Charge transfer with three strictly correlated electrons on 9 sites of a simple cubic lattice

A finite lattice model has three electrons, at most one per site. The sites are A (0,0,0), B (0,1,1), C (1,1,1), D (3,0,0), E (4,0,0), F (4,1,0), G (3,1,1), H (4,1,1), J (3,2,1). The softened Coulomb pair energy 180/(r + 1) is rounded to w = 90, 75, 66, 60, 56, 52, 45, 43, 42, 38, 36, 35, 34 at squared distances r² = 1, 2, 3, 4, 5, 6, 9, 10, 11, 14, 16, 17, 18. For 0 ≤ x ≤ 0.5 the mean occupations are ρ = A x, B x, C 0.4, D 0.5, E 0.3, F 0.3, G 0.7 − x, H 0.3, J 0.5 − x. A plan is a mixture of configurations (lists of occupied sites) with these means, and V(x) is the least mean repulsion of any plan.

The pair energies are
   B  C  D  E  F  G  H  J
A 75 66 45 36 35 42 34 38
B    90 42 34 35 45 36 43
C       52 42 43 60 45 56
D          90 75 75 66 56
E             90 66 75 52
F                75 90 66
G                   90 90
H                      75

Lower bounds. For a potential u on the sites, let c be the least of repulsion minus summed u over the 84 configurations. Averaging over a plan gives V(x) ≥ c + Σ u_i ρ_i(x), a line of slope u_A + u_B − u_G − u_J. Each u below is optimal at the stated x, and a configuration that attains c is in brackets.
1. At x = 0, u = (0, 3, 26, 73, 60, 70, 94, 70, 66) has c = 152 − 164 = −12 (AFG) and Σuρ = 205.7 − 157x, so V ≥ 193.7 − 157x.
2. At x = 0.5, u = (3, 4, 22, 29, 12, 12, 22, 4, 0) has c = 144 − 37 = 107 (ACE) and Σuρ = 47.1 − 15x, so V ≥ 154.1 − 15x.
3. Lines 1 and 2 cross at x ≈ 0.28, where u = (0, 2, 24, 62, 49, 58, 68, 51, 51) has c = 139 − 113 = 26 (ADJ) and Σuρ = 161.1 − 117x, so V ≥ 187.1 − 117x.
4. Lines 1 and 3 cross at x ≈ 0.17, where u = (0, 3, 26, 66, 49, 59, 81, 59, 60) has c = 152 − 140 = 12 (AFG) and Σuρ = 180.2 − 138x, so V ≥ 192.2 − 138x.
5. Lines 2 and 3 cross at x ≈ 0.32, where u = (0, 2, 21, 26, 13, 22, 29, 15, 12) has c = 144 − 43 = 101 (ACF) and Σuρ = 62.7 − 39x, so V ≥ 163.7 − 39x.
6. Lines 1 and 4 cross at x ≈ 0.08, where u = (0, 3, 26, 73, 56, 66, 90, 66, 62) has c = 152 − 156 = −4 (AFG) and Σuρ = 197.3 − 149x, so V ≥ 193.3 − 149x.
7. Lines 3 and 4 cross at x ≈ 0.24, where u = (0, 2, 25, 63, 49, 58, 77, 58, 59) has c = 139 − 122 = 17 (ADJ) and Σuρ = 174.4 − 134x, so V ≥ 191.4 − 134x.
8. Lines 2 and 5 cross at x = 0.4, where u = (2, 3, 22, 28, 11, 11, 22, 4, 0) has c = 144 − 35 = 109 (ACE) and Σuρ = 46 − 17x, so V ≥ 155 − 17x.
9. Lines 3 and 7 cross at x ≈ 0.25, where u = (0, 2, 25, 63, 49, 58, 70, 51, 52) has c = 139 − 115 = 24 (ADJ) and Σuρ = 163.9 − 120x, so V ≥ 187.9 − 120x.
10. Lines 5 and 8 cross at x ≈ 0.40, where u = (0, 1, 20, 26, 13, 21, 28, 14, 10) has c = 144 − 41 = 103 (ACF) and Σuρ = 60 − 37x, so V ≥ 163 − 37x.

Upper bounds. At both ends, and wherever the highest line changes, a plan attains it:
x = 0: 0.3 DHJ + 0.2 CEG + 0.2 CFG + 0.1 DFG + 0.1 DGJ + 0.1 EGJ costs 0.3·197 + 0.2·168 + 0.2·178 + 0.1·225 + 0.1·221 + 0.1·208 = 193.7.
Lines 1 and 6, x = 0.4/8 = 0.05: 0.3 DHJ + 0.25 CEG + 0.15 CFG + 0.1 DGJ + 0.05 AFG + 0.05 BEG + 0.05 DFG + 0.05 DFJ costs 0.3·197 + 0.25·168 + 0.15·178 + 0.1·221 + 0.05·152 + 0.05·145 + 0.05·225 + 0.05·197 = 185.85.
Lines 6 and 4, x = 1.1/11 = 0.1: 0.3 CEG + 0.3 DHJ + 0.1 AFG + 0.1 BDG + 0.1 CFG + 0.1 DFJ costs 0.3·168 + 0.3·197 + 0.1·152 + 0.1·162 + 0.1·178 + 0.1·197 = 178.4.
Lines 4 and 7, x = 0.8/4 = 0.2: 0.2 AFG + 0.2 BEG + 0.2 CDH + 0.1 CDJ + 0.1 CEG + 0.1 DFJ + 0.1 DHJ costs 0.2·152 + 0.2·145 + 0.2·163 + 0.1·164 + 0.1·168 + 0.1·197 + 0.1·197 = 164.6.
Lines 7 and 9, x = 3.5/14 = 0.25: 0.3 CDH + 0.25 BEG + 0.2 AFG + 0.1 DFJ + 0.05 ADJ + 0.05 CDJ + 0.05 CEJ costs 0.3·163 + 0.25·145 + 0.2·152 + 0.1·197 + 0.05·139 + 0.05·164 + 0.05·150 = 157.9.
Lines 9 and 3, x = 0.8/3 = 4/15: 0.3 CDH + 7/30 BEG + 0.2 AFG + 1/15 ADJ + 1/15 CEJ + 1/15 DFJ + 1/30 BDJ + 1/30 CDF costs 0.3·163 + (7/30)·145 + 0.2·152 + (1/15)·139 + (1/15)·150 + (1/15)·197 + (1/30)·141 + (1/30)·170 = 155.9.
Lines 3 and 5, x = 23.4/78 = 0.3: 0.3 CDH + 0.2 AFG + 0.2 BEG + 0.1 AEJ + 0.1 BDJ + 0.1 CDF costs 0.3·163 + 0.2·152 + 0.2·145 + 0.1·126 + 0.1·141 + 0.1·170 = 152.
Lines 5 and 10, x = 0.7/2 = 0.35: 0.25 BEG + 0.2 CDH + 0.1 ACF + 0.1 ADJ + 0.1 AFG + 0.1 BDH + 0.1 CDF + 0.05 AEJ costs 0.25·145 + 0.2·163 + 0.1·144 + 0.1·139 + 0.1·152 + 0.1·144 + 0.1·170 + 0.05·126 = 150.05.
Lines 10 and 8, x = 8/20 = 0.4: 0.2 ACF + 0.2 BDH + 0.2 BEG + 0.1 ADJ + 0.1 AEG + 0.1 CDF + 0.1 CDH costs 0.2·144 + 0.2·144 + 0.2·145 + 0.1·139 + 0.1·144 + 0.1·170 + 0.1·163 = 148.2.
Lines 8 and 2, x = 0.9/2 = 0.45: 0.3 BDH + 0.2 ACF + 0.1 ACE + 0.1 AEG + 0.1 BEG + 0.1 CDF + 0.05 ADJ + 0.05 BDG costs 0.3·144 + 0.2·144 + 0.1·144 + 0.1·144 + 0.1·145 + 0.1·170 + 0.05·139 + 0.05·162 = 147.35.
x = 0.5: 0.3 BDH + 0.2 ACE + 0.2 ACF + 0.1 AEG + 0.1 BDF + 0.1 BDG costs 0.3·144 + 0.2·144 + 0.2·144 + 0.1·144 + 0.1·152 + 0.1·162 = 146.6.
Mixing neighbouring plans attains it in between, so V is exact throughout. Its greatest sag below its end-to-end chord is 13.44, and relative to that the largest gap was 34% with 2 lines, 14% with 3 or 4, 1.7% with 5, 1.3% with 6, 0.74% with 7 and 0.68% with 8 or 9.

At a kink two potentials are optimal, so their difference stops a combination of counts n from fluctuating:
x | slope | in every optimal plan
0.05 | −157 → −149 | n(ABCD) = 1
0.1 | −149 → −138 | 7n(ABC) + 5n(J) − 2n(G) = 5, and also n(GJ) = 1
0.2 | −138 → −134 | n(AE) − 2n(D) − 3n(G) = −2, and also n(DG) = 1
0.25 | −134 → −120 | n(GHJ) = 1
4/15 | −120 → −117 | 2n(G) + n(CDJ) = 2
0.3 | −117 → −39 | 12n(AB) + 11n(C) − n(GJ) = 11, and also n(ABC) = 1
0.35 | −39 → −37 | n(ADE) − n(J) = 1
0.4 | −37 → −17 | 3n(FHJ) + 2n(G) + n(E) = 3, and also n(EFHJ) = 1
0.45 | −17 → −15 | n(CGHJ) = 1
For any bias b between −117 and −39, V(x) − bx is least at x = 0.3.